Raising a lower bound with T1 and T2 operators, a few at a time: 4 electrons in 5 orbitals of vinylborane with its H4–C1–C2–B dihedral at 65°

Vinylborane (C₂H₅B, SMILES C=CB, with its heavy atoms numbered from the left), turned about its C1–C2 bond so that the dihedral H4–C1–C2–B is 65° (from 0°). Bond lengths in Å: C1–C2 1.33; C1–H4 1.08. We keep 4 electrons in 5 localized RHF/6-31G* orbitals, and freeze the other 18. Filled in the mean field: 1 = σ(C1–H4), 2 = π(C1–C2). Empty: 3 = p(B), 4 = π*(C1–C2), 5 = σ*(C1–H4).

Let a_p and b_p remove an up and a down electron from orbital p, and E_pq = a_p†a_q + b_p†b_q. Then H = Σ h_pq E_pq + ½ Σ (pq|rs) (E_pq E_rs − δ_qr E_ps) is defined by these rounded integrals, with h_pq = h_qp and (pq|rs) = (qp|rs) = (rs|pq). Any others are set to zero. That can drop small repulsion integrals. With that and the rounding, this H is only a model of the active space. Energies are in millihartree.
h11 = −2077, h22 = −1456, h33 = −729, h44 = −1345, h55 = −1163, h12 = 58, h13 = 18, h14 = 19, h15 = −121, h23 = 150, h24 = −164, h25 = 13, h34 = 125, h35 = −19, h45 = −65
(11|11) = 705, (11|22) = 338, (11|33) = 198, (11|44) = 420, (11|55) = 647, (22|22) = 421, (22|33) = 292, (22|44) = 441, (22|55) = 336, (33|33) = 455, (33|44) = 265, (33|55) = 196, (44|44) = 509, (44|55) = 416, (55|55) = 646
(12|12) = 14, (13|13) = 2, (14|14) = 28, (15|15) = 158, (23|23) = 42, (24|24) = 122, (25|25) = 9, (34|34) = 17, (45|45) = 20
(11|12) = −2, (11|13) = −16, (11|14) = −15, (11|15) = 7, (11|23) = −51, (11|24) = 104, (11|25) = −7, (11|34) = −29, (11|35) = 4, (22|12) = −8, (22|15) = 61, (22|23) = −51, (22|24) = −25, (22|34) = 15, (22|35) = −3, (22|45) = −6, (33|12) = 2, (33|13) = 7, (33|14) = 5, (33|15) = 19, (33|23) = 52, (33|24) = −49, (33|25) = 3, (33|34) = 13, (33|35) = −4, (33|45) = −2, (44|12) = −7, (44|13) = −2, (44|14) = −5, (44|15) = 93, (44|23) = −71, (44|24) = 21, (44|34) = 3, (44|35) = −4, (44|45) = −7, (55|13) = −15, (55|14) = −11, (55|15) = −10, (55|23) = −52, (55|24) = 98, (55|25) = −7, (55|34) = −27, (55|35) = 5
(12|13) = −4, (12|14) = 18, (12|23) = 4, (12|25) = 9, (12|35) = −3, (12|45) = 14, (13|14) = −5, (13|23) = 2, (13|24) = −5, (13|25) = −2, (13|34) = 2, (13|45) = −4, (14|15) = 4, (14|23) = 2, (14|24) = −4, (14|25) = 13, (14|35) = −5, (14|45) = 21, (15|23) = −16, (15|24) = 34, (15|25) = 3, (15|34) = −10, (15|35) = −7, (23|24) = −3, (23|34) = −6, (23|45) = 2, (24|25) = −5, (24|34) = −42, (24|35) = 3, (24|45) = 4, (25|34) = 2, (25|35) = −3, (25|45) = 12, (34|45) = −2, (35|45) = −4

E₀ is the lowest energy of this finite-basis H for 4 electrons with total spin 0. ⟨H⟩ is linear in the moments γ_pq = ⟨E_pq⟩ and Γ(pq|rs) = ⟨E_pq E_rs⟩ − δ_qr γ_ps, the spin-free one- and two-electron reduced density matrices (RDMs). As H is real, we can take the state to be real, with γ_pq = γ_qp and Γ(pq|rs) = Γ(rs|pq) = Γ(qp|sr). Minimizing ⟨H⟩ over all values of the moments that meet a chosen set of necessary conditions is a semidefinite program, and gives a lower bound (the variational 2-RDM method, or bootstrap).

Our operators are the excitations E_pq, the triplet excitations M_pq = √6 b_p†a_q, the singlet pairs S_pq = b_q a_p + b_p a_q, the triplet pairs T_pq = √6 a_q a_p, the hole pairs S† and T†, and c_p = √2 a_p and c†. The square roots only clear fractions. Averaging a state over all directions of its spin leaves γ and Γ unchanged, so we always do so, for trial states too. Then γ and Γ determine the averages of our operators' products, through ⟨a_p†a_q⟩ = γ_pq/2, ⟨a_p†b_r†b_s a_q⟩ = [2Γ(pq|rs) + Γ(ps|rq)]/6 and ⟨a_p†a_r†a_s a_q⟩ = [Γ(pq|rs) − Γ(ps|rq)]/6, and the same with a and b exchanged.

The N-representability conditions that we impose are:
- Sum rules, two for the number of electrons and one for the total spin: Σ γ_pp = 4, Σ_r Γ(pq|rr) = 3γ_pq and Σ_r Γ(pr|rq) = 0.
- The square O†O has ⟨O†O⟩ ≥ 0 for every real combination O of the operators in a chosen basis, so that their moment matrix ⟨A†B⟩ is positive semidefinite. It has a block for each type of operator, and the constant 1 counts as type E. Complete blocks give the P (S, T), Q (S†, T†) and G (E, M) conditions.

For a cubic operator O, the three-body terms cancel in the anticommutator {O†, O} = O†O + OO†, which we take as its square. So ⟨{O†, O}⟩ ≥ 0 is one more condition on the same moments (Erdahl). Cubic operators in the basis get blocks of their own, with entries ⟨{A†, B}⟩. The blocks Ec and Ma hold the products E_pq c_r (spin 1/2) and M_pq a_r (spin 3/2), and if complete they give the T2 condition. Sc and Ta hold S_pq c_r (spin 1/2) and T_pq a_r (spin 3/2), and give T1. Not all are independent, as S_pq c_r + S_qr c_p + S_rp c_q = 0.

This H is small enough to diagonalize, so we do that first. To make a trial state, we take the main kets of the exact lowest state, and optimize and round their amplitudes. This trial state, which we don't normalize, gives an upper bound. In its kets, pq creates the singlet pair a_p†b_q† + a_q†b_p†, and pp creates a_p†b_p†.
ψ = 1000|11 22⟩ − 209|11 44⟩ − 88|22 55⟩ − 42|11 33⟩ + 39|11 34⟩ + 31|11 24⟩ + 22|12 45⟩ + 19|44 55⟩ − 18|22 44⟩ − 15|11 23⟩ − 13|11 45⟩ + 13|12 44⟩ − 9|22 45⟩ + 8|13 24⟩ + 7|11 25⟩ + 7|15 23⟩ + 7|15 44⟩ + 6|12 55⟩ − 5|12 35⟩ − 5|15 24⟩ − 4|11 55⟩ + 4|12 33⟩ + 4|13 22⟩ − 4|14 22⟩ + 4|14 23⟩ + 4|22 34⟩ + 4|33 55⟩ − 4|34 55⟩ + 3|11 35⟩ − 3|15 22⟩ − 3|24 55⟩ − 2|15 33⟩
Its energy is U ≈ −4661.302, and its correlation energy, counted from its first ket, is 45. The orbitals hold 1.98, 1.90, 0.01, 0.09 and 0.02 electrons. By the gap we mean U minus the lower bound, and by a gain or loss a rise or fall of the lower bound. We also use E₀ to judge our progress and decide when to stop.

We start with every linear and quadratic operator in the basis. The bound is then −4663.263.

At each step we look for single operators or small groups that would rule out the current minimizer, and shortlist them, mainly by cheap estimates that use ψ. We try each candidate by solving again, and keep the one that raises the bound most per operator. Those that we show or work through are picked afterwards: the winner, and a sample that favours large gains and violations. Choices are made before rounding, and ties or very near ties are broken arbitrarily. Gains, losses and computed bounds follow from the rounded gaps, so a very small gain or loss shows as zero. Moments, matrix entries, weights and other diagnostics are each rounded from unrounded values, so they can disagree in the last digits, or show as zero when small. Numbers are computed in floating point unless they are called proved. Proved bounds are rounded outwards, and the windows between them come from the printed numbers, as do percentages. By the minimizer we mean the optimal moments, taken near their analytic centre if they aren't unique.

The dual solution is a certificate: it writes ⟨H⟩ as the bound plus nonnegative terms, such as weighted squares. A term's slack is its value in ψ, so the slacks add up to the gap and show where the bound, or ψ, falls short. In a tight certificate, an operator's square can therefore have a large weight only if the operator nearly annihilates ψ. A certificate's split into squares isn't unique, so squares that we quote in different places can come from different splits. If a square averages to −v at the minimizer, forcing it up to zero should raise the bound by about kv²/2, where k is its stiffness. A new operator often gains more than that, since it allows other squares too. One extra solve gives the stiffness of every square: 1/k = gᵀ(∇²Φ)⁻¹g, where g is the gradient of that average with respect to the independent moments, and Φ = −μ Σ log det is the interior-point solver's barrier, summed over the blocks and scalar inequalities, at the central path's point with μ = gap/200.

Step 1. The gap is 1.961. We try 22 candidates, and show 8.
Terms with most slack, taking at most one from each block: the square of E12 − 0.68 E45 − 0.36 E21 + 0.33 E54 + … with weight 43 has 0.6; the square of T15 − 0.12 T23 + 0.11 T24 + 0.08 T35 + … with weight 147 has 0.30; the square of M11 − 0.7 M24 − 0.45 M44 + 0.44 M15 + … with weight 28 has 0.18.
The off-diagonal moments that lower the minimizer's energy most, relative to ψ, are Γ(15|15) = −0.186 (−0.174 in ψ; coefficient 158 in ⟨H⟩, counting every term with this moment), Γ(24|24) = −0.403 (−0.396 in ψ; coefficient 122 in ⟨H⟩), Γ(14|14) = −0.060 (−0.034 in ψ; coefficient 28 in ⟨H⟩) and Γ(14|25) = −0.054 (−0.033 in ψ; coefficient 26 in ⟨H⟩).
add | lowest eigenvector of the enlarged matrix | eigenvalue −v | eigenvector's square in ψ | k | kv²/2 | gain
M11a2 | M11a2 | −0.00024 | 0.0015 | 28000 | 0.001 | 0.002
M11a5, M21a4 | M11a5 − 0.2 M21a4 | −0.0053 | 0.0033 | 16000 | 0.22 | 0.190
M11a5, M21a4, M21a5 | 0.9 M11a5 + 0.4 M21a5 − 0.2 M21a4 | −0.0070 | 0.0015 | 15000 | 0.37 | 0.291
M11a5, M21a4, M41a2 | 0.9 M11a5 − 0.3 M21a4 + 0.05 M41a2 | −0.0073 | 0.0026 | 17000 | 0.45 | 0.342
S11c4, S11c5, S12c5 | 0.9 S12c5 − 0.5 S11c5 + 0.2 S11c4 | −0.0070 | 0.0017 | 7200 | 0.18 | 0.175
S14c5, S45c1, S55c2 | 0.8 S45c1 − 0.6 S14c5 + 0.2 S55c2 | −0.0084 | 0.0050 | 7300 | 0.26 | 0.243
S14c5, S55c2 | S14c5 − 0.08 S55c2 | −0.0030 | 0.0019 | 26000 | 0.12 | 0.117
S45c1, S55c2 | S45c1 + 0.2 S55c2 | −0.0051 | 0.0045 | 11000 | 0.14 | 0.148
We keep M11a5, M21a4 and M41a2. To see why M21a4 and M41a2 go together, note that M21a4|11 44⟩ = −M41a2|11 22⟩. These kets have amplitudes −209 and 1000 in ψ, so they cancel in M21a4 − 0.21 M41a2. Its square averages to 0.051 in ψ, against 0.30 for M21a4 alone. The new certificate has M41a2 in the square of M11a5 − 0.36 M21a4 + 0.05 M41a2, with weight 65.

Step 2. The gap is 1.619. We try 47 candidates, and show 13.
Slack in each block or other part of the certificate, leaving out any that rounds to zero: E 0.75, M 0.10, S 0.12, S† 0.11, T 0.36, Ma 0.18.
(a) The minimizer has Γ(12|12) = 0.013 (0.009 in ψ; coefficient 14 in ⟨H⟩). For A = M21a5, B = M22a4 and C = M12a5,
⟨{A†, A}⟩ = 3γ22 − 2Γ(11|22) + Γ(11|55) − Γ(12|21) − Γ(15|51) − 2Γ(22|55) − Γ(25|52) = 0.0016
⟨{A†, B}⟩ = Γ(12|54) − Γ(14|52) = −0.0026, ⟨{B†, B}⟩ = 3γ22 − 3Γ(22|22) − Γ(22|44) − 2Γ(24|42) = 0.011
⟨{A†, C}⟩ = −3Γ(12|12) = −0.039, ⟨{B†, C}⟩ = −2Γ(12|45) − Γ(15|42) = 0.051, ⟨{C†, C}⟩ = 3γ11 − 2Γ(11|22) − 2Γ(11|55) − Γ(12|21) − Γ(15|51) + Γ(22|55) − Γ(25|52) = 0.32
So O = A − 0.4B + 0.2C has ⟨{O†, O}⟩ = −0.0055, against 0.0048 in ψ.
Adding M12a5, M21a5 and M22a4 would give the enlarged matrix the lowest eigenvalue −0.0063, whose eigenvector's square has stiffness 12000, which suggests a gain of 0.24. They gain 0.361, and separately they gain 0.065, 0.034 and 0.034.
(b) The minimizer has Γ(11|55) = 0.0022 (0.0039 in ψ) and Γ(12|12) = 0.013 (0.009 in ψ; coefficient 14 in ⟨H⟩). For A = S11c5, B = S14c2 and C = S22c5,
⟨{A†, A}⟩ = 8 − 8γ11 − 4γ55 + 4Γ(11|11) + 4Γ(11|55) = 0.0030
⟨{A†, B}⟩ = 2Γ(14|52) = 0.0001, ⟨{B†, B}⟩ = 4 − 2γ11 − 2γ22 − 2γ44 + Γ(11|22) + 2Γ(11|44) + 2Γ(14|41) + Γ(22|44) = 0.004
⟨{A†, C}⟩ = 4Γ(12|12) = 0.051, ⟨{B†, C}⟩ = −2Γ(12|45) − 2Γ(15|42) = 0.030, ⟨{C†, C}⟩ = 8 − 8γ22 − 4γ55 + 4Γ(22|22) + 4Γ(22|55) = 0.43
So O = A + 0.5B − 0.2C has ⟨{O†, O}⟩ = −0.0051, against 0.0071 in ψ.
Adding S11c5, S14c2 and S22c5 would give eigenvalue −0.0050 and stiffness 16000, so we expect 0.20. They gain 0.153, though none of them helps alone.
Gains from other candidates: M11a3 → 0.069; M12a5 → 0.065; M13a5 → 0.022; M21a5 → 0.034; M22a3 → 0.024; M22a4 → 0.034; M22a5 → 0.007; M31a2 → 0.026; M33a5 → 0.017; M41a4 → 0.008; M52a5 → 0.009.
We keep M12a5, M21a5 and M22a4.

Step 3. The gap is 1.258. We try 50 candidates, and show 6.
Terms with most slack: the square of E55 + 0.98 E11 + 0.97 E24 − 1.68 + … with weight 98 has 0.24; the square of T15 + 0.29 T24 − 0.08 T23 + 0.05 T25 + … with weight 140 has 0.21.
The minimizer has Γ(12|45) = −0.037 (−0.029 in ψ; coefficient 28 in ⟨H⟩) and Γ(22|24) = 0.063 (0.059 in ψ; coefficient −50 in ⟨H⟩). For A = M11a5, B = M21a2, C = M21a4 and D = M41a2,
⟨{A†, A}⟩ = 3γ11 − 3Γ(11|11) − Γ(11|55) − 2Γ(15|51) = 0.0129
⟨{A†, B}⟩ = −2Γ(12|25) − Γ(15|22) = −0.0068, ⟨{B†, B}⟩ = 3γ22 − Γ(11|22) − 2Γ(12|21) − 3Γ(22|22) = 0.0093
⟨{A†, C}⟩ = −2Γ(12|45) − Γ(15|42) = 0.0536, ⟨{B†, C}⟩ = Γ(11|24) − Γ(12|41) − 3Γ(22|24) = −0.0490, ⟨{C†, C}⟩ = 3γ22 − 2Γ(11|22) + Γ(11|44) − Γ(12|21) − Γ(14|41) − 2Γ(22|44) − Γ(24|42) = 0.2984
⟨{A†, D}⟩ = −2Γ(14|25) − Γ(15|24) = 0.171, ⟨{B†, D}⟩ = 3γ24 − 2Γ(11|24) − Γ(12|41) − 3Γ(22|24) = −0.184, ⟨{C†, D}⟩ = −3Γ(24|24) = 1.200, ⟨{D†, D}⟩ = 3γ44 + Γ(11|22) − 2Γ(11|44) − Γ(12|21) − Γ(14|41) − 2Γ(22|44) − Γ(24|42) = 5.64
So O = A − B − 0.6C + 0.07D has ⟨{O†, O}⟩ = −0.0034, against 0.0064 in ψ.
Adding M21a2 would give eigenvalue −0.0029 and stiffness 5800, so we expect 0.024. It gains 0.042.
Other candidates:
add | eigenvector | −v | in ψ | k | kv²/2 | gain
M12a3 | 0.7 M21a5 − 0.6 M22a4 + 0.2 M11a5 − 0.03 M12a3 + … | −0.00019 | 0.0026 | 500000 | 0.009 | 0.014
M22a3 | 0.8 M22a4 − 0.4 M22a3 − 0.4 M21a5 − 0.2 M11a5 + … | −0.0027 | 0.0023 | 32000 | 0.12 | 0.155
M41a4 | 0.8 M11a5 + 0.4 M22a4 − 0.3 M21a4 + 0.2 M41a4 + … | −0.00049 | 0.0026 | 66000 | 0.008 | 0.016
M43a4 | 0.8 M22a4 − 0.6 M21a5 − 0.3 M43a4 − 0.2 M12a5 + … | −0.0011 | 0.0023 | 93000 | 0.056 | 0.081
S11c5, S44c5 | S11c5 + 0.023 S44c5 | −0.0028 | 0.0028 | 11000 | 0.043 | 0.038
We keep M22a3, which takes two electrons from π(C1–C2) and p(B) and puts one into π(C1–C2). The new certificate has M22a3 in the square of M21a5 − 0.92 M22a4 + 0.38 M22a3 + 0.22 M12a5 + …, with weight 49, and its cross terms with M22a3 supply −8.0 of the coefficient −32 of Γ(15|32) in ⟨H⟩.

Step 4. The gap is 1.103. We try 49 candidates, and show 6.
Slack by part: E 0.36, M 0.10, S 0.09, S† 0.07, T 0.22, Ma 0.26.
For A = M21a5, B = M22a4, C = M22a3 and D = M51a2,
⟨{A†, A}⟩ = 3γ22 − 2Γ(11|22) + Γ(11|55) − Γ(12|21) − Γ(15|51) − 2Γ(22|55) − Γ(25|52) = 0.0029
⟨{A†, B}⟩ = Γ(12|54) − Γ(14|52) = −0.0044, ⟨{B†, B}⟩ = 3γ22 − 3Γ(22|22) − Γ(22|44) − 2Γ(24|42) = 0.0127
⟨{A†, C}⟩ = Γ(12|53) − Γ(13|52) = 0.0020, ⟨{B†, C}⟩ = −Γ(22|34) − 2Γ(23|42) = 0.0033, ⟨{C†, C}⟩ = 3γ22 − 3Γ(22|22) − Γ(22|33) − 2Γ(23|32) = 0.018
⟨{A†, D}⟩ = −3Γ(25|25) = −0.021, ⟨{B†, D}⟩ = 2Γ(14|25) + Γ(15|24) = −0.171, ⟨{C†, D}⟩ = 2Γ(13|25) + Γ(15|23) = 0.040, ⟨{D†, D}⟩ = 3γ55 + Γ(11|22) − 2Γ(11|55) − Γ(12|21) − Γ(15|51) − 2Γ(22|55) − Γ(25|52) = 5.65
So O = A + 0.7B − 0.3C + 0.03D has ⟨{O†, O}⟩ = −0.0021, against 0.0028 in ψ.
Adding M51a2 would give eigenvalue −0.0022 and stiffness 20000, so we expect 0.048. It gains 0.081.
Other candidates:
add | eigenvector | −v | in ψ | k | kv²/2 | gain
M11a4 | 0.9 M11a5 − 0.3 M21a4 − 0.2 M11a4 − 0.09 M12a5 + … | −0.00020 | 0.0022 | 120000 | 0.002 | 0.006
M21a2 | 0.6 M21a2 + 0.5 M21a5 − 0.4 M22a4 − 0.3 M11a5 + … | −0.0036 | 0.0012 | 4800 | 0.031 | 0.042
M23a5 | 0.9 M21a5 − 0.4 M22a4 + 0.1 M12a5 + 0.008 M23a5 + … | −0.00024 | 0.0011 | 130000 | 0.004 | 0.010
M42a4 | 0.7 M22a4 + 0.6 M11a5 + 0.3 M42a4 − 0.2 M21a5 + … | −0.00087 | 0.0022 | 55000 | 0.021 | 0.038
S11c5, S44c5 | S11c5 + 0.022 S44c5 | −0.0017 | 0.0028 | 10000 | 0.014 | 0.013
We keep M51a2, which takes two electrons from σ(C1–H4) and π(C1–C2) and puts one into σ*(C1–H4). The new certificate has M51a2 in the square of M22a4 − 0.83 M11a5 − 0.45 M22a3 + 0.03 M51a2 + …, with weight 37, and its cross terms with M51a2 supply 4.0 of the coefficient 26 of Γ(14|25) in ⟨H⟩.

Step 5. The gap is 1.022. We try 48 candidates, and show 9.
For A = S11c5 and B = S44c5,
⟨{A†, A}⟩ = 8 − 8γ11 − 4γ55 + 4Γ(11|11) + 4Γ(11|55) = 0.0024
⟨{A†, B}⟩ = 4Γ(14|14) = −0.164, ⟨{B†, B}⟩ = 8 − 8γ44 − 4γ55 + 4Γ(44|44) + 4Γ(44|55) = 7.55
So O = A + 0.02B has ⟨{O†, O}⟩ = −0.0011, against 0.0027 in ψ.
Adding S11c5 and S44c5 would give eigenvalue −0.0011 and stiffness 13000, so we expect 0.008. They gain 0.009, though neither helps alone.
Other candidates:
add | eigenvector | −v | in ψ | k | kv²/2 | gain
M11a2 | 0.6 M22a4 + 0.6 M11a2 − 0.4 M11a5 − 0.3 M22a3 + … | −0.0030 | 0.00078 | 4200 | 0.019 | 0.036
M21a2 | 0.6 M21a2 + 0.6 M21a5 − 0.3 M11a5 + 0.3 M21a4 + … | −0.0037 | 0.0013 | 4200 | 0.029 | 0.044
M24a5 | 0.7 M21a5 + 0.6 M22a4 − 0.2 M22a3 − 0.01 M24a5 + … | −0.00062 | 0.0013 | 50000 | 0.010 | 0.017
M31a2 | 0.5 M21a5 − 0.5 M22a4 − 0.5 M11a5 + 0.017 M31a2 + … | −0.0013 | 0.0018 | 41000 | 0.035 | 0.047
M41a5 | 0.6 M11a5 + 0.5 M21a5 − 0.5 M41a5 − 0.2 M21a4 + … | −0.0028 | 0.0016 | 8300 | 0.033 | 0.056
M43a4 | 0.8 M22a4 − 0.4 M21a5 + 0.2 M11a5 − 0.1 M43a4 + … | −0.00021 | 0.0017 | 180000 | 0.004 | 0.013
M51a3 | 0.9 M11a5 − 0.3 M21a4 − 0.2 M21a5 − 0.07 M51a3 + … | −0.00032 | 0.0021 | 110000 | 0.006 | 0.009
M53a5 | 0.6 M22a4 − 0.6 M11a5 + 0.4 M21a5 + 0.2 M53a5 + … | −0.00039 | 0.0011 | 150000 | 0.011 | 0.020
We keep M41a5, which takes two electrons from σ(C1–H4) and σ*(C1–H4) and puts one into π*(C1–C2). Since M41a5 takes an electron from the nearly empty σ*(C1–H4), and its adjoint puts an electron into the nearly full σ(C1–H4), both nearly annihilate ψ, and its square averages to only 0.0040 there. The new certificate has M41a5 in the square of M21a5 − 0.41 M41a5 + 0.36 M22a4 − 0.15 M22a3 + …, with weight 45, and its cross terms with M41a5 supply 74 of the coefficient 208 of Γ(11|24) in ⟨H⟩.

Step 6. The gap is 0.966. We try 47 candidates, and show 7.
For A = S11c5 and B = S44c5,
⟨{A†, A}⟩ = 8 − 8γ11 − 4γ55 + 4Γ(11|11) + 4Γ(11|55) = 0.0021
⟨{A†, B}⟩ = 4Γ(14|14) = −0.154, ⟨{B†, B}⟩ = 8 − 8γ44 − 4γ55 + 4Γ(44|44) + 4Γ(44|55) = 7.55
So O = A + 0.02B has ⟨{O†, O}⟩ = −0.0010, against 0.0027 in ψ.
Adding S11c5 and S44c5 would give eigenvalue −0.0011 and stiffness 12000, so we expect 0.007. They gain 0.007, though neither helps alone.
Other candidates:
add | eigenvector | −v | in ψ | k | kv²/2 | gain
M11a4 | 0.7 M22a4 − 0.4 M11a4 − 0.3 M22a3 − 0.3 M41a5 + … | −0.00074 | 0.0015 | 13000 | 0.004 | 0.010
M21a2 | 0.6 M21a2 + 0.6 M21a5 − 0.3 M22a4 − 0.3 M11a5 + … | −0.0033 | 0.0011 | 3700 | 0.020 | 0.031
M21a2, M22a5, M41a4 | 0.4 M22a5 + 0.4 M21a2 + 0.4 M21a4 − 0.4 M11a5 + … | −0.0053 | 0.0023 | 3400 | 0.048 | 0.069
M21a3 | 0.9 M21a5 − 0.4 M22a4 + 0.1 M12a5 + 0.09 M21a3 + … | −0.00034 | 0.0014 | 200000 | 0.012 | 0.023
M22a5 | 0.7 M11a5 − 0.5 M22a5 − 0.4 M21a4 − 0.4 M41a5 + … | −0.0021 | 0.0028 | 5700 | 0.013 | 0.023
M31a2 | 0.7 M21a5 − 0.5 M11a5 − 0.4 M22a4 + 0.018 M31a2 + … | −0.0015 | 0.0014 | 42000 | 0.047 | 0.057
We keep M31a2, which takes two electrons from σ(C1–H4) and π(C1–C2) and puts one into p(B).

Step 7. The gap is 0.909. We try 46 candidates, and show 7.
Terms with most slack: the square of T15 − 0.25 T23 + 0.23 T24 + 0.06 T25 + … with weight 113 has 0.18; the square of E15 − 0.78 E24 − 0.5 E55 + 0.75 + … with weight 131 has 0.14; the square of M21a5 − 0.8 M22a4 + 0.37 M11a5 + 0.33 M22a3 + … with weight 65 has 0.11.
The minimizer has Γ(44|55) = 0.009 (0.004 in ψ) and γ24 = 0.0459 (0.0452 in ψ; coefficient −328 in ⟨H⟩). For A = M21a5, B = M41a5, C = M12a5 and D = M14a5,
⟨{A†, A}⟩ = 3γ22 − 2Γ(11|22) + Γ(11|55) − Γ(12|21) − Γ(15|51) − 2Γ(22|55) − Γ(25|52) = 0.00354
⟨{A†, B}⟩ = 3γ24 − 2Γ(11|24) − Γ(12|41) − 2Γ(24|55) − Γ(25|54) = 0.00198, ⟨{B†, B}⟩ = 3γ44 − 2Γ(11|44) + Γ(11|55) − Γ(14|41) − Γ(15|51) − 2Γ(44|55) − Γ(45|54) = 0.00436
⟨{A†, C}⟩ = −3Γ(12|12) = −0.0255, ⟨{B†, C}⟩ = −3Γ(12|14) = −0.0033, ⟨{C†, C}⟩ = 3γ11 − 2Γ(11|22) − 2Γ(11|55) − Γ(12|21) − Γ(15|51) + Γ(22|55) − Γ(25|52) = 0.314
⟨{A†, D}⟩ = −3Γ(12|14) = −0.0033, ⟨{B†, D}⟩ = −3Γ(14|14) = 0.1131, ⟨{C†, D}⟩ = −2Γ(11|24) − Γ(12|41) + Γ(24|55) − Γ(25|54) = −0.133, ⟨{D†, D}⟩ = 3γ11 − 2Γ(11|44) − 2Γ(11|55) − Γ(14|41) − Γ(15|51) + Γ(44|55) − Γ(45|54) = 5.67
So O = A − 0.8B + 0.08C + 0.02D has ⟨{O†, O}⟩ = −0.00039, against 0.0016 in ψ.
Adding M14a5 would give eigenvalue −0.00066 and stiffness 110000, so we expect 0.024. It gains 0.040.
Other candidates:
add | eigenvector | −v | in ψ | k | kv²/2 | gain
M11a2 | 0.6 M22a4 + 0.5 M11a2 − 0.5 M11a5 − 0.3 M22a3 + … | −0.0022 | 0.0010 | 4900 | 0.012 | 0.025
M21a2 | 0.6 M21a2 + 0.6 M21a5 − 0.3 M11a5 − 0.3 M22a4 + … | −0.0028 | 0.0011 | 3600 | 0.014 | 0.022
M32a3 | 0.7 M11a5 − 0.4 M21a4 + 0.4 M22a4 − 0.2 M32a3 + … | −0.00027 | 0.0016 | 180000 | 0.007 | 0.010
M33a4 | 0.8 M22a4 + 0.3 M33a4 − 0.2 M22a3 − 0.2 M21a5 + … | −0.00050 | 0.00061 | 160000 | 0.020 | 0.034
M54a5 | 0.6 M11a5 + 0.6 M21a5 − 0.3 M54a5 − 0.3 M41a5 + … | −0.00027 | 0.0013 | 21000 | 0.001 | 0.003
S11c5, S44c5 | S11c5 + 0.02 S44c5 | −0.0010 | 0.0027 | 11000 | 0.006 | 0.006
We keep M14a5, which takes two electrons from π*(C1–C2) and σ*(C1–H4) and puts one into σ(C1–H4). Note that (M41a5)†|22 44⟩ = −(M14a5)†|11 22⟩. These kets have amplitudes −18 and 1000 in ψ, so they cancel in the adjoint of M41a5 − 0.018 M14a5. Its square averages to 0.0022 in ψ, against 0.0040 for M41a5 alone. The new certificate has M14a5 in the square of M21a5 − 0.33 M41a5 − 0.1 M22a4 + 0.009 M14a5 + …, with weight 97.

Step 8. The gap is 0.869. We try 45 candidates, and show 9.
add | eigenvector | −v | in ψ | k | kv²/2 | gain
M11a3 | 0.6 M11a5 − 0.5 M21a5 − 0.3 M11a3 − 0.3 M21a4 + … | −0.00084 | 0.0010 | 39000 | 0.014 | 0.024
M21a2 | 0.6 M21a2 + 0.5 M21a5 − 0.3 M22a4 − 0.3 M11a5 + … | −0.0023 | 0.00090 | 3600 | 0.010 | 0.015
M22a5, M42a5 | 0.7 M22a5 + 0.5 M21a4 − 0.4 M11a5 + 0.2 M41a5 + … | −0.0044 | 0.0026 | 3900 | 0.038 | 0.061
M31a4, M41a4, M42a5, M51a5, M52a5 | 0.6 M41a4 − 0.6 M51a5 − 0.4 M52a5 − 0.2 M41a5 + … | −0.0066 | 0.0018 | 5800 | 0.13 | 0.229
M33a4 | 0.8 M22a4 + 0.3 M33a4 − 0.3 M22a3 − 0.2 M21a5 + … | −0.00047 | 0.00060 | 180000 | 0.020 | 0.033
M33a5 | 0.7 M11a5 + 0.5 M21a5 − 0.3 M21a4 + 0.2 M33a5 + … | −0.00040 | 0.0017 | 76000 | 0.006 | 0.015
M44a5 | 0.7 M11a5 − 0.5 M21a5 − 0.3 M21a4 + 0.2 M44a5 + … | −0.00031 | 0.0013 | 61000 | 0.003 | 0.008
M51a3 | 0.8 M11a5 − 0.5 M21a5 − 0.3 M21a4 − 0.06 M51a3 + … | −0.00021 | 0.0013 | 220000 | 0.005 | 0.009
S11c5, S13c5, S15c2, S22c5, S45c1 | 0.9 S11c5 − 0.2 S13c5 − 0.2 S45c1 − 0.2 S15c2 + … | −0.0025 | 0.0022 | 12000 | 0.038 | 0.041
We keep M31a4, M41a4, M42a5, M51a5 and M52a5.

Step 9. The gap is 0.640. We try 40 candidates, and show 11.
Terms with most slack: the square of E15 − 0.35 E24 − 0.21 E55 + 0.22 + … with weight 270 has 0.11; the square of M21a5 + 0.81 M51a5 − 0.67 M22a4 + 0.28 M52a5 + … with weight 42 has 0.07; the square of T15 − 0.83 T23 − 0.22 T13 + 0.17 T34 + … with weight 29 has 0.06.
(a) The minimizer has Γ(12|45) = −0.0315 (−0.0291 in ψ; coefficient 28 in ⟨H⟩) and Γ(55|55) = 0.01587 (0.01553 in ψ). For A = M51a5, B = M42a5, C = M24a5 and D = M51a2,
⟨{A†, A}⟩ = 3γ55 − Γ(11|55) − 2Γ(15|51) − 3Γ(55|55) = 0.00746
⟨{A†, B}⟩ = −2Γ(12|45) − Γ(15|42) = 0.04222, ⟨{B†, B}⟩ = 3γ44 − 2Γ(22|44) + Γ(22|55) − Γ(24|42) − Γ(25|52) − 2Γ(44|55) − Γ(45|54) = 0.2950
⟨{A†, C}⟩ = −2Γ(14|25) − Γ(15|24) = 0.1351, ⟨{B†, C}⟩ = −3Γ(24|24) = 1.199, ⟨{C†, C}⟩ = 3γ22 − 2Γ(22|44) − 2Γ(22|55) − Γ(24|42) − Γ(25|52) + Γ(44|55) − Γ(45|54) = 5.65
⟨{A†, D}⟩ = Γ(11|25) − Γ(12|51) − 3Γ(25|55) = 0.041, ⟨{B†, D}⟩ = 3Γ(15|45) = 0.002, ⟨{C†, D}⟩ = 0, ⟨{D†, D}⟩ = 3γ55 + Γ(11|22) − 2Γ(11|55) − Γ(12|21) − Γ(15|51) − 2Γ(22|55) − Γ(25|52) = 5.66
So O = A − 0.33B + 0.05C − 0.007D has ⟨{O†, O}⟩ = −0.00050, against 0.0018 in ψ.
Adding M24a5 would give eigenvalue −0.0017 and stiffness 27000, so we expect 0.039. It gains 0.063.
(b) The minimizer has Γ(11|13) = 0.014 (0.008 in ψ; coefficient −32 in ⟨H⟩) and Γ(33|55) = 0.0033 (0.0006 in ψ). For A = M31a5, B = M11a5 and C = M41a4,
⟨{A†, A}⟩ = 3γ33 − 2Γ(11|33) + Γ(11|55) − Γ(13|31) − Γ(15|51) − 2Γ(33|55) − Γ(35|53) = 0.00308
⟨{A†, B}⟩ = 3γ13 − 3Γ(11|13) − 2Γ(13|55) − Γ(15|53) = −0.00335, ⟨{B†, B}⟩ = 3γ11 − 3Γ(11|11) − Γ(11|55) − 2Γ(15|51) = 0.0098
⟨{A†, C}⟩ = −2Γ(34|45) − Γ(35|44) = 0.0055, ⟨{B†, C}⟩ = −2Γ(14|45) − Γ(15|44) = 0.0053, ⟨{C†, C}⟩ = 3γ44 − Γ(11|44) − 2Γ(14|41) − 3Γ(44|44) = 0.0247
So O = A + 0.5B − 0.3C has ⟨{O†, O}⟩ = −0.00049, against 0.0044 in ψ.
Adding M31a5 would give eigenvalue −0.0027 and stiffness 8000, so we expect 0.029. It gains 0.030.
Gains from other candidates: M11a2 → 0.054; M21a2 → 0.014; M21a2, M31a5 and M42a4 → 0.097; M22a5 → 0.003; M24a5 and M54a5 → 0.099; M32a4 → 0.006; M43a5 → 0.032; M53a5 → 0.003; M54a5 → 0.048.
We keep M24a5, which takes two electrons from π*(C1–C2) and σ*(C1–H4) and puts one into π(C1–C2).

Step 10. The gap is 0.577. We try 38 candidates, and show 10.
Slack by part: E 0.23, M 0.06, S 0.06, S† 0.03, T 0.07, Ma 0.13.
add | eigenvector | −v | in ψ | k | kv²/2 | gain
M11a2 | 0.7 M11a2 − 0.4 M51a5 + 0.3 M41a4 − 0.3 M41a5 + … | −0.00084 | 0.00040 | 34000 | 0.012 | 0.026
M21a2, M31a5, M32a5 | 0.7 M21a2 + 0.6 M31a5 − 0.3 M51a5 + 0.2 M11a5 + … | −0.0039 | 0.00078 | 9200 | 0.070 | 0.072
M22a5 | 0.6 M21a5 + 0.5 M22a5 − 0.4 M22a4 − 0.3 M51a5 + … | −0.00064 | 0.00060 | 23000 | 0.005 | 0.011
M31a5 | 0.7 M31a5 + 0.5 M11a5 − 0.3 M41a5 − 0.3 M41a4 + … | −0.0024 | 0.0014 | 9200 | 0.026 | 0.029
M43a4 | 0.8 M22a4 − 0.5 M21a5 − 0.2 M43a4 − 0.2 M22a3 + … | −0.00038 | 0.00051 | 380000 | 0.027 | 0.031
M43a5 | 0.9 M21a5 + 0.2 M41a5 − 0.2 M11a5 − 0.04 M43a5 + … | −0.00046 | 0.00049 | 210000 | 0.022 | 0.032
M51a3 | 0.8 M21a5 − 0.4 M41a5 − 0.2 M52a5 + 0.09 M51a3 + … | −0.00022 | 0.00031 | 180000 | 0.004 | 0.010
M51a4 | 0.7 M51a5 + 0.3 M41a5 − 0.3 M52a5 − 0.1 M51a4 + … | −0.0010 | 0.00040 | 33000 | 0.017 | 0.031
M52a3 | 0.6 M41a4 − 0.5 M22a4 + 0.3 M22a3 − 0.2 M52a3 + … | −0.00028 | 0.00069 | 130000 | 0.005 | 0.009
M54a5 | 0.6 M54a5 + 0.4 M22a4 − 0.3 M51a5 − 0.3 M21a5 + … | −0.0018 | 0.00068 | 18000 | 0.029 | 0.036
We keep M54a5, which takes two electrons from π*(C1–C2) and σ*(C1–H4) and puts one into σ*(C1–H4).

Step 11. The gap is 0.541. We try 38 candidates, and show 7.
add | eigenvector | −v | in ψ | k | kv²/2 | gain
M11a3 | 0.6 M21a5 − 0.4 M11a5 + 0.4 M11a3 + 0.3 M41a4 + … | −0.00058 | 0.00074 | 28000 | 0.005 | 0.006
M13a5 | 0.6 M41a5 − 0.4 M41a4 + 0.3 M51a5 + 0.011 M13a5 + … | −0.00061 | 0.00043 | 110000 | 0.020 | 0.031
M21a2 | 0.7 M21a2 + 0.4 M51a5 − 0.3 M41a5 − 0.3 M22a4 + … | −0.0010 | 0.00070 | 32000 | 0.016 | 0.030
M22a5, M31a5 | 0.7 M31a5 − 0.5 M22a5 + 0.4 M11a5 − 0.2 M21a4 + … | −0.0040 | 0.0017 | 4200 | 0.034 | 0.040
M31a3 | 0.7 M31a3 + 0.4 M41a5 − 0.3 M22a3 − 0.2 M51a5 + … | −0.0013 | 0.00072 | 22000 | 0.019 | 0.030
M31a5 | 0.7 M31a5 + 0.6 M11a5 − 0.3 M41a5 − 0.2 M41a4 + … | −0.0025 | 0.0015 | 7000 | 0.022 | 0.024
M42a3 | 0.6 M41a4 − 0.6 M22a4 + 0.2 M54a5 − 0.07 M42a3 + … | −0.00056 | 0.00087 | 69000 | 0.011 | 0.013
We keep M13a5, which takes two electrons from p(B) and σ*(C1–H4) and puts one into σ(C1–H4).

Step 12. The gap is 0.510. We try 37 candidates, and show 10.
add | eigenvector | −v | in ψ | k | kv²/2 | gain
M13a4 | 0.7 M41a4 − 0.4 M41a5 − 0.4 M52a5 + 0.005 M13a4 + … | −0.00012 | 0.00046 | 450000 | 0.003 | 0.005
M21a2, M42a3 | 0.8 M21a2 − 0.3 M41a4 + 0.3 M22a3 + 0.2 M52a5 + … | −0.0020 | 0.0015 | 12000 | 0.024 | 0.054
M21a2, M42a3, M42a4 | 0.6 M21a2 − 0.4 M41a4 − 0.4 M42a4 + 0.2 M51a5 + … | −0.0025 | 0.0011 | 12000 | 0.038 | 0.100
M22a5 | 0.5 M22a5 + 0.5 M21a5 − 0.4 M22a4 + 0.3 M21a4 + … | −0.00047 | 0.0010 | 21000 | 0.002 | 0.006
M23a5 | 0.8 M41a5 + 0.4 M21a5 − 0.3 M51a5 + 0.02 M23a5 + … | −0.0015 | 0.00066 | 27000 | 0.030 | 0.036
M31a3 | 0.7 M31a3 + 0.4 M41a5 − 0.3 M22a3 + 0.3 M22a4 + … | −0.0013 | 0.00079 | 20000 | 0.017 | 0.028
M31a5 | 0.7 M31a5 + 0.6 M11a5 − 0.2 M41a4 − 0.2 M41a5 + … | −0.0026 | 0.0014 | 7000 | 0.024 | 0.027
M42a3, M42a4 | 0.6 M42a4 + 0.6 M41a4 − 0.4 M22a4 − 0.2 M51a5 + … | −0.0016 | 0.00051 | 24000 | 0.031 | 0.051
M44a5 | 0.6 M21a5 − 0.5 M22a4 − 0.3 M41a4 − 0.2 M44a5 + … | −0.00029 | 0.00048 | 160000 | 0.007 | 0.013
M53a5 | 0.7 M54a5 − 0.5 M22a4 − 0.3 M53a5 + 0.3 M52a5 + … | −0.00087 | 0.00045 | 49000 | 0.019 | 0.021
We keep M23a5, which takes two electrons from p(B) and σ*(C1–H4) and puts one into π(C1–C2).

Step 13. The gap is 0.474. We try 36 candidates, and show 9.
Terms with most slack: the square of E24 − 0.39 E15 + 0.39 E55 − 0.7 + … with weight 96 has 0.09; the square of M21a5 − 0.46 M41a4 + 0.44 M51a5 + 0.4 M52a5 + … with weight 53 has 0.035; the square of M24 + 0.7 M15 + 0.59 M33 + 0.52 M11 + … with weight 29 has 0.027.
add | eigenvector | −v | in ψ | k | kv²/2 | gain
M13a4 | 0.8 M41a4 − 0.5 M52a5 + 0.2 M11a5 + 0.005 M13a4 + … | −0.00012 | 0.00061 | 360000 | 0.003 | 0.005
M21a3, M22a5, M31a5 | 0.7 M31a5 − 0.6 M22a5 + 0.4 M11a5 − 0.2 M21a4 + … | −0.0046 | 0.0013 | 3500 | 0.037 | 0.071
M23a4 | 0.7 M41a4 − 0.4 M22a4 − 0.4 M52a5 + 0.011 M23a4 + … | −0.00031 | 0.00052 | 160000 | 0.008 | 0.012
M31a3 | 0.8 M31a3 − 0.3 M22a3 + 0.3 M22a4 + 0.2 M41a4 + … | −0.0012 | 0.00090 | 18000 | 0.013 | 0.025
M31a5 | 0.7 M31a5 + 0.5 M11a5 − 0.3 M41a5 − 0.2 M41a4 + … | −0.0030 | 0.0013 | 6200 | 0.028 | 0.044
M34a5 | 0.7 M21a5 − 0.4 M41a4 + 0.2 M52a5 + 0.2 M34a5 + … | −0.00046 | 0.00047 | 110000 | 0.012 | 0.018
M34a5, M43a5, M44a5 | 0.6 M44a5 − 0.5 M34a5 + 0.3 M21a5 + 0.2 M41a5 + … | −0.0020 | 0.00040 | 10000 | 0.020 | 0.066
M42a4 | 0.5 M41a4 − 0.5 M22a4 − 0.4 M41a5 − 0.2 M42a4 + … | −0.00019 | 0.00037 | 160000 | 0.003 | 0.007
M51a4 | 0.7 M52a5 − 0.5 M51a5 + 0.4 M41a5 + 0.1 M51a4 + … | −0.0013 | 0.00032 | 35000 | 0.030 | 0.030
We keep M31a5, which takes two electrons from σ(C1–H4) and σ*(C1–H4) and puts one into p(B). Since M31a5 takes an electron from the nearly empty σ*(C1–H4), and its adjoint takes an electron from the nearly empty p(B), both nearly annihilate ψ, and its square averages to only 0.0045 there. The new certificate has M31a5 in the square of M22a4 + 0.9 M41a5 − 0.82 M31a5 − 0.33 M11a5 + …, with weight 18, and its cross terms with M31a5 supply −28 of the coefficient −32 of Γ(11|13) in ⟨H⟩.

Step 14. The gap is 0.430. We try 34 candidates, and show 6.
Slack by part: E 0.184, M 0.043, S 0.034, S† 0.019, T 0.033, Ma 0.117.
add | eigenvector | −v | in ψ | k | kv²/2 | gain
M21a3 | 0.6 M11a5 − 0.4 M54a5 + 0.4 M22a4 + 0.06 M21a3 + … | −0.00015 | 0.00061 | 100000 | 0.001 | 0.004
M32a5 | 0.5 M51a5 − 0.4 M21a5 + 0.4 M31a5 + 0.1 M32a5 + … | −0.00035 | 0.00045 | 140000 | 0.009 | 0.015
M34a5 | 0.7 M21a5 − 0.3 M41a4 + 0.3 M41a5 + 0.2 M34a5 + … | −0.00047 | 0.00051 | 110000 | 0.012 | 0.017
M41a3 | 0.7 M41a4 − 0.4 M41a3 − 0.3 M21a5 − 0.3 M52a5 + … | −0.0011 | 0.00062 | 14000 | 0.008 | 0.026
M51a4 | 0.6 M51a5 − 0.6 M52a5 − 0.3 M42a5 − 0.1 M51a4 + … | −0.0015 | 0.00032 | 32000 | 0.036 | 0.039
M52a4 | 0.5 M21a5 − 0.4 M54a5 − 0.4 M52a5 + 0.2 M52a4 + … | −0.00013 | 0.00051 | 110000 | 0.001 | 0.004
We keep M51a4, which takes two electrons from σ(C1–H4) and π*(C1–C2) and puts one into σ*(C1–H4). The new certificate has M51a4 in the square of M51a5 − 0.44 M41a5 − 0.36 M52a5 − 0.1 M51a4 − 0.09 M31a5 + …, with weight 47, and its cross terms with M51a4 supply −2.5 of the coefficient −8 of Γ(35|45) in ⟨H⟩.

Step 15. The gap is 0.391. We try 34 candidates, and show 9.
The minimizer has Γ(44|44) = 0.0852 (0.0842 in ψ) and Γ(14|41) = −0.0904 (−0.0895 in ψ; coefficient 28 in ⟨H⟩). For A = M44a5, B = M11a5, C = M43a5 and D = M24a5,
⟨{A†, A}⟩ = 3γ44 − 3Γ(44|44) − Γ(44|55) − 2Γ(45|54) = 0.01417
⟨{A†, B}⟩ = −Γ(11|44) − 2Γ(14|41) = 0.00241, ⟨{B†, B}⟩ = 3γ11 − 3Γ(11|11) − Γ(11|55) − 2Γ(15|51) = 0.0087
⟨{A†, C}⟩ = −3Γ(34|44) + Γ(34|55) − Γ(35|54) = 0.04683, ⟨{B†, C}⟩ = −Γ(11|34) − 2Γ(13|41) = −0.0007, ⟨{C†, C}⟩ = 3γ44 − 2Γ(33|44) + Γ(33|55) − Γ(34|43) − Γ(35|53) − 2Γ(44|55) − Γ(45|54) = 0.2598
⟨{A†, D}⟩ = 3γ24 − 3Γ(24|44) − 2Γ(24|55) − Γ(25|54) = 0.1721, ⟨{B†, D}⟩ = −Γ(11|24) − 2Γ(12|41) = 0.002, ⟨{C†, D}⟩ = −3Γ(24|34) = −0.019, ⟨{D†, D}⟩ = 3γ22 − 2Γ(22|44) − 2Γ(22|55) − Γ(24|42) − Γ(25|52) + Γ(44|55) − Γ(45|54) = 5.64
So O = A − 0.3B − 0.2C − 0.03D has ⟨{O†, O}⟩ = −0.00036, against 0.0010 in ψ.
Adding M43a5 and M44a5 would give eigenvalue −0.0014 and stiffness 22000, so we expect 0.022. They gain 0.049, and separately they gain 0.023 and 0.021.
Gains from other candidates: M11a4 → 0.003; M21a2 → 0.015; M22a5 → 0.015; M32a4 → 0.013; M34a5, M43a5 and M44a5 → 0.066; M41a3 → 0.023; M43a5 → 0.023; M51a3 → 0.008.
We keep M43a5 and M44a5.

In tables, O combines the new operators, and perhaps some already in the basis, so that its square has a negative average at the minimizer.

Steps 16 to 29, showing only what we keep:
step | gap | add | O | ⟨{O†, O}⟩ | in ψ | gain
16 | 0.342 | M41a3 | (no short one found with round coefficients and a sizeable violation) | – | – | 0.036
17 | 0.306 | M21a2 | M21a2 − 0.4 M11a5 − 0.2 M51a5 + 0.19 M21a4 − 0.01 M31a2 + 0.01 M51a2 | −0.00045 | 0.0011 | 0.025
18 | 0.281 | M32a5 | (no short one found with round coefficients and a sizeable violation) | – | – | 0.027
19 | 0.254 | M32a4 | (no short one found with round coefficients and a sizeable violation) | – | – | 0.019
20 | 0.235 | M23a4 | (no short one found with round coefficients and a sizeable violation) | – | – | 0.015
21 | 0.220 | M51a3 | (no short one found with round coefficients and a sizeable violation) | – | – | 0.016
22 | 0.204 | M43a4 | (no short one found with round coefficients and a sizeable violation) | – | – | 0.010
23 | 0.194 | M42a4 | (no short one found with round coefficients and a sizeable violation) | – | – | 0.007
24 | 0.187 | M34a5 | (no short one found with round coefficients and a sizeable violation) | – | – | 0.007
25 | 0.180 | M13a4 | (no short one found with round coefficients and a sizeable violation) | – | – | 0.006
26 | 0.174 | M42a3 | (no short one found with round coefficients and a sizeable violation) | – | – | 0.006
27 | 0.168 | M11a3 | (no short one found with round coefficients and a sizeable violation) | – | – | 0.007
28 | 0.161 | M12a4, M33a4 | (no short one found with round coefficients and a sizeable violation) | – | – | 0.011
29 | 0.150 | M52a4 | (no short one found with round coefficients and a sizeable violation) | – | – | 0.003

At step 7 we also tried adding many operators at once and pruning them, but got no better small group. With 39 operators added, the bound is −4661.449 and the gap is 0.147. We stop here, because little is left to gain in this way.

To judge what completing one block would gain, we can add up kv²/2 over the negative eigenvectors that it would have at the last minimizer:
block | lowest eigenvalue | Σ kv²/2 | gain
Ec | −0.0019 | 0.12 | 0.101
Ma | −0.00014 | 0.003 | 0.011
Sc | −0.00063 | 0.014 | 0.020
Ta | 0 | 0 | 0.000
Completing every cubic block would leave a gap of 0.046.

To see which of the first 18 choices still matter, we take each out of the final basis in turn:
operators | gain when added | loss if removed now
M11a5, M21a4, M41a2 | 0.342 | 0.099
M12a5, M21a5, M22a4 | 0.361 | 0.158
M22a3 | 0.155 | 0.007
M51a2 | 0.081 | 0.020
M41a5 | 0.056 | 0.060
M31a2 | 0.057 | 0.041
M14a5 | 0.040 | 0.060
M31a4, M41a4, M42a5, M51a5, M52a5 | 0.229 | 0.292
M24a5 | 0.063 | 0.008
M54a5 | 0.036 | 0.007
M13a5 | 0.031 | 0.014
M23a5 | 0.036 | 0.011
M31a5 | 0.044 | 0.020
M51a4 | 0.039 | 0.010
M43a5, M44a5 | 0.049 | 0.013
M41a3 | 0.036 | 0.007
M21a2 | 0.025 | 0.024
M32a5 | 0.027 | 0.014

The sum-of-squares certificate for the conditions that we chose, rounded to rational numbers and verified in exact arithmetic, proves E₀ ≥ −4661.450. These are some of its main squares:
weight | operator | slack
79 | M52a5 − 0.38 M41a4 + 0.24 M33a4 − 0.24 M42a3 + … | 0.011
65 | M41a5 − 0.62 M21a5 − 0.48 M41a4 + 0.25 M42a3 + … | 0.007
48 | M21a2 + 0.41 M31a5 + 0.39 M42a4 + 0.26 M41a4 + … | 0.004
45 | M51a5 + 0.46 M11a5 + 0.35 M32a4 + 0.26 M31a5 + … | 0.005
38 | M42a4 + 0.69 M41a4 − 0.68 M21a5 + 0.47 M33a4 + … | 0.005
24 | M42a3 + 0.74 M21a5 − 0.63 M44a5 − 0.57 M54a5 + … | 0.013

With the trial state, we have proved −4661.450 ≤ E₀ ≤ −4661.302, a window of 0.148, or 0.33% of ψ's correlation energy. Our earlier diagonalization gave E₀ ≈ −4661.342, so the lower bound is off by 0.108 and the upper by 0.040.